The low levels of Be₃He₃H¹⁸⁺ as a piece of the face-centred cubic lattice

Nuclei 1–7, of charges 1, 4, 4, 4, 2, 2, 2, are fixed at (0,0,0), (0,1,1), (1,0,1), (1,1,0), (1,1,2), (1,2,1) and (2,1,1), in units of 0.6/√2. An electron in ℝ³, at distances r₁, …, r₇ from them, has H = −½Δ − 1/r₁ − 4/r₂ − 4/r₃ − 4/r₄ − 2/r₅ − 2/r₆ − 2/r₇ in atomic units. Which levels lie below −15.125, and in what order?

Bounds are rounded outwards (lower ones down, upper ones up). Gaps come from the printed bounds.

The point group C₃v makes the sites within {2–4} and {5–7} equivalent. Its 3 symmetry sectors are named here by a function that belongs to each, about the centroid, (s) being the invariant one; (x−y) is 2-fold. The second level of (s) is called 2(s). One s orbital on each of the 7 sites spans 3×(s) and 2×(x−y).

The table gives the distances Rᵢⱼ and, from their unrounded values, the potential of the other charges Zⱼ and ⟨H⟩ (rounded up) in each nucleus's own 1s orbital.
site | to 1 | to 2 | to 3 | to 4 | to 5 | to 6 | to 7 | Σ Zⱼ/Rᵢⱼ | 1s energy
1 | 0 | 0.6 | 0.6 | 0.6 | 1.04 | 1.04 | 1.04 | 25.8 | −15.1
2 | 0.6 | 0 | 0.6 | 0.6 | 0.6 | 0.6 | 0.849 | 24.0 | −31.4
5 | 1.04 | 0.6 | 0.6 | 0.849 | 0 | 0.6 | 0.6 | 25.7 | −23.2

By Birman–Schwinger, the levels below −(5.5)²/2 are as many as the eigenvalues above 5.5 of Σ ZᵢPᵢₙ/n, where Zᵢ is site i's charge and Pᵢₙ projects on its shell n of Sturmians (hydrogen orbitals with exponent 5.5) in the inner product of −½Δ + 15.125. Past shell N, replacing 1/n by 0 can only lower that count, and by 1/(N+1) only raise it. The larger count is finite once 19/(N+1) < 5.5, from N = 3 on. Interval arithmetic gives these numbers of levels in each sector, and of states in all:
N | (s) | (x−y) | others | states | time
2 | ≥1 | ≥0 | ≥0 | ≥1 | 10 ms
3 | 2–7 | 1–5 | 0 | 4–17 | 40 ms
4 | 3–4 | 1–3 | 0 | 5–10 | 40 ms
6 | 4 | 3 | 0 | 10 | 0.1 s
So exactly 10 states, not counting spin, lie below −15.125.

Moving the exponent from 5.5 until a count changes encloses each level E.
level | N=4 (0.3 s) | N=6 (0.5 s) | N=10 (4.4 s) | functions | last gap/(−E)
1(s) | [−36.8, −35.3] | [−36.42, −36.02] | [−36.300, −36.207] | 534 | 0.3%
2(s) | [−26.0, −23.9] | [−25.72, −25.47] | [−25.65, −25.60] | 534 | 0.2%
3(s) | [−19.1, −16.4] | [−18.67, −18.39] | [−18.609, −18.575] | 534 | 0.2%
4(s) | [−18.0, −14.1] | [−17.45, −17.06] | [−17.371, −17.333] | 534 | 0.2%
1(x−y) | [−29.1, −25.5] | [−28.27, −27.51] | [−28.04, −27.85] | 896 | 0.7%
2(x−y) | [−20.1, −15.0] | [−19.20, −18.47] | [−19.02, −18.89] | 896 | 0.7%
3(x−y) | [−17.2, −13.7] | [−16.78, −16.52] | [−16.740, −16.721] | 896 | 0.1%
Of 12 pairs of levels in different sectors, these columns order 7, 11 and 12. N = 10 proves 1(s) < 1(x−y) < 2(s) < 2(x−y) < 3(s) < 4(s) < 3(x−y).

The first excitation, to 1(x−y), costs between 8.16 and 8.45.

With all lengths times 2, N = 10 gives 1(s) in [−21.48, −21.11], 1(x−y) in [−19.94, −19.30], 2(s) in [−16.26, −16.12], 2(x−y) in [−14.21, −14.03], 3(s) in [−13.83, −13.50], 4(s) in [−12.867, −12.819] and 3(x−y) in [−12.484, −12.430]. So these levels have the same order at both sizes.